Order of two Bloch levels at k = (0, 1/2, 0) in a monoclinic lattice with space group Pm

A particle in the infinite continuum has H = −∇² + V, with

V = −0.1 C₁ − 0.1 C₂ − 0.05 C₃ − 0.1 C₄
C₁ = cos x
C₂ = sin x
C₃ = sin(x − z)
C₄ = cos x cos y

The coordinates are the phases bᵢ·r of the cell's reciprocal basis, so ∇² = ∂x² + 0.5∂x∂z + 1.25∂y² + 1.5∂z², with energies in units of ħ²b₁²/2m. Reciprocal vectors G = (h, j, l) have integer entries, and |G|² = h² + 0.5hl + 1.25j² + 1.5l².

At Bloch vector k = (0, 1/2, 0), sector A is even under (x, y, z) → (x, −y, z). Sector B is odd under (x, −y, z). Bound their lowest levels, E_A and E_B, and Δ = E_B − E_A.

Bounds are rounded outwards (lower ones down, upper ones up). Percentages and bounds on Δ come from the printed numbers.

Term by term V ≥ −(0.1×1 + 0.1×1 + 0.05×1 + 0.1×1) = −0.35, and subdividing the cell proves V ≥ v = −0.274.

Sector A has symmetrized waves of kinetic energy 0.3125, 1.3125, 1.3125, …, of which eleven are needed.

function | kinetic energy t | mean square
f₁ = cos(y/2) | 0.3125 | 1/2
f₂ = cos x cos(y/2) | 1.3125 | 1/4
f₃ = sin x cos(y/2) | 1.3125 | 1/4
f₄ = cos(y/2) sin z | 1.8125 | 1/4
f₅ = sin(x − z) cos(y/2) | 2.3125 | 1/4
f₆ = cos(3y/2) | 2.8125 | 1/2
f₇ = cos x cos(3y/2) | 3.8125 | 1/4
f₈ = cos 2x cos(y/2) | 4.3125 | 1/4
f₉ = sin 2x cos(y/2) | 4.3125 | 1/4
f₁₀ = sin(2x − z) cos(y/2) | 4.8125 | 1/4
f₁₁ = cos 2x cos(3y/2) | 6.8125 | 1/4

C₁f₁ = f₂
C₂f₁ = f₃
C₃f₁ = f₅
C₄f₁ = (1/2) f₂ + (1/2) f₇
Vf₁ = −0.15 f₂ − 0.1 f₃ − 0.05 f₅ − 0.05 f₇
C₁f₂ = (1/2) f₁ + (1/2) f₈
C₂f₂ = (1/2) f₉
C₃f₂ = −(1/2) f₄ + (1/2) f₁₀
C₄f₂ = (1/4) f₁ + (1/4) f₆ + (1/4) f₈ + (1/4) f₁₁
Vf₂ = −0.075 f₁ + 0.025 f₄ − 0.025 f₆ − 0.075 f₈ − 0.05 f₉ − 0.025 f₁₀ − 0.025 f₁₁

So f₁ has energy θ = 0.3125, and squared couplings (after normalization) w₂ = 0.15²/2 = 0.01125, w₃ = 0.1²/2 = 0.005, w₅ = 0.05²/2 = 0.00125 and w₇ = 0.05²/2 = 0.00125. Orthogonal to f₁ and f₂, H ≥ t + v ≥ 1.3125 − 0.274 = 1.0385. So E = 0.2936 is a lower bound if the Schur complement of H − E on f₁ and f₂ is nonnegative. Each other function lowers that by at most the product of its couplings over t + v − E, which leaves 1/2 × [[a, b], [b, c]], with
a = 0.0189 − 0.005/0.7449 − 0.00125/1.7449 − 0.00125/3.2449 ≥ 0.01108
c = 0.50945 − 0.0003125/1.2449 − 0.000625/2.2449 − 0.0040625/3.7449 − 0.0003125/4.2449 − 0.0003125/6.2449 ≥ 0.50771
b = −0.075
As a > 0 and ac ≥ b², E_A ≥ 0.2936. From above, f₁ + u f₂ has energy (0.3125 − 0.15 u + 0.65625 u²)/(1 + 0.5 u²), and u = 0.15 gives E_A ≤ 0.3014.

Sector B starts at t = 0.3125, 1.3125, 1.3125, …, of which ten are needed.

function | t | mean square
g₁ = sin(y/2) | 0.3125 | 1/2
g₂ = sin x sin(y/2) | 1.3125 | 1/4
g₃ = cos x sin(y/2) | 1.3125 | 1/4
g₄ = sin(y/2) cos z | 1.8125 | 1/4
g₅ = sin(x − z) sin(y/2) | 2.3125 | 1/4
g₆ = cos x sin(3y/2) | 3.8125 | 1/4
g₇ = sin 2x sin(y/2) | 4.3125 | 1/4
g₈ = cos 2x sin(y/2) | 4.3125 | 1/4
g₉ = cos(2x − z) sin(y/2) | 4.8125 | 1/4
g₁₀ = sin 2x sin(3y/2) | 6.8125 | 1/4

C₁g₁ = g₃
C₂g₁ = g₂
C₃g₁ = g₅
C₄g₁ = −(1/2) g₃ + (1/2) g₆
Vg₁ = −0.1 g₂ − 0.05 g₃ − 0.05 g₅ − 0.05 g₆
C₁g₂ = (1/2) g₇
C₂g₂ = (1/2) g₁ − (1/2) g₈
C₃g₂ = (1/2) g₄ − (1/2) g₉
C₄g₂ = −(1/4) g₇ + (1/4) g₁₀
Vg₂ = −0.05 g₁ − 0.025 g₄ − 0.025 g₇ + 0.05 g₈ + 0.025 g₉ − 0.025 g₁₀

Here θ = 0.3125, and w₂ = 0.1²/2 = 0.005, w₃ = 0.05²/2 = 0.00125, w₅ = 0.05²/2 = 0.00125 and w₆ = 0.05²/2 = 0.00125. Keeping g₁ and g₂, with E = 0.3047 below 1.3125 − 0.274:
a = 0.0078 − 0.00125/0.7338 − 0.00125/1.7338 − 0.00125/3.2338 ≥ 0.00498
c = 0.5039 − 0.0003125/1.2338 − 0.0015625/3.7338 − 0.0003125/4.2338 − 0.0003125/6.2338 ≥ 0.5031
b = −0.05
As a > 0 and ac ≥ b², E_B ≥ 0.3047. From above, g₁ + u g₂ has energy (0.3125 − 0.1 u + 0.65625 u²)/(1 + 0.5 u²), and u = 0.1 gives E_B ≤ 0.3076.

So far 0.0033 ≤ Δ ≤ 0.014, which already puts A lower. Now let P project on a sector's n functions of least kinetic energy, listed above or not. Ritz's upper bound ignores the rest. Schur's lower bound keeps the couplings to them, but lowers V to −0.274 among them. Aronszajn's lowers W = V + 0.274 ≥ 0 to WP(PWP)⁻¹PW, and also bounds the second level, which Temple's inequality needs.

sector | n | Ritz (upper) | Schur | Aronszajn | Temple | (upper − best lower)/splitting | time
A | 1 | 0.313 | 0.289 | 0.291 | 0.286 | 224% | 4 ms
A | 3 | 0.2966 | 0.2953 | 0.2953 | 0.2939 | 13% | 4 ms
A | 7 | 0.29589 | 0.29545 | 0.29545 | 0.29449 | 4.5% | 4 ms
A | 16 | 0.2954916 | 0.2954839 | 0.2954839 | 0.2954544 | 0.078% | 4 ms
A | 37 | 0.29548435 | 0.29548432 | 0.29548432 | 0.29548416 | 0.00031% | 7 ms
B | 1 | 0.3125 | 0.3028 | 0.3032 | 0.3004 | 95% | 4 ms
B | 3 | 0.3063 | 0.3051 | 0.3051 | 0.3037 | 12% | 4 ms
B | 7 | 0.30567 | 0.30527 | 0.30527 | 0.30439 | 4.1% | 4 ms
B | 16 | 0.3053036 | 0.3053002 | 0.3053002 | 0.3052870 | 0.035% | 4 ms
B | 37 | 0.30530046 | 0.30530044 | 0.30530044 | 0.30530037 | 0.00020% | 8 ms

Hence 0.00981609 ≤ Δ ≤ 0.00981614, and A is lower. Among all the levels at this k (uncertified), E_A is band 1 and E_B is band 2.

First-order perturbation theory gives Δ = 0, missing the splitting. Second order gives 0.3125 − 0.01625/1 − 0.00125/2 − 0.00125/3.5 ≈ 0.295268 for A, which is provably too low, by about 2.2% of |Δ|. For B it gives 0.3125 − 0.00625/1 − 0.00125/2 − 0.00125/3.5 ≈ 0.305268, which is provably too low, by about 0.33% of |Δ|.

Against E_A ≈ 0.2954843, at n = 7 the Ritz value, 0.2958811, is 0.0003968 too high and the Schur bound, 0.2954551, is 0.0000292 too low. The omitted part of the state has mean kinetic energy 3.8 and mean potential −0.04 (uncertified), where the bound assumes −0.274. Giving every omitted function the least of their kinetic energies, 2.8125, makes the Schur bound 0.2952558, which multiplies its error by 7.8. Using the floor −0.35 instead makes the Schur bound 0.2954450, which multiplies its error by 1.3.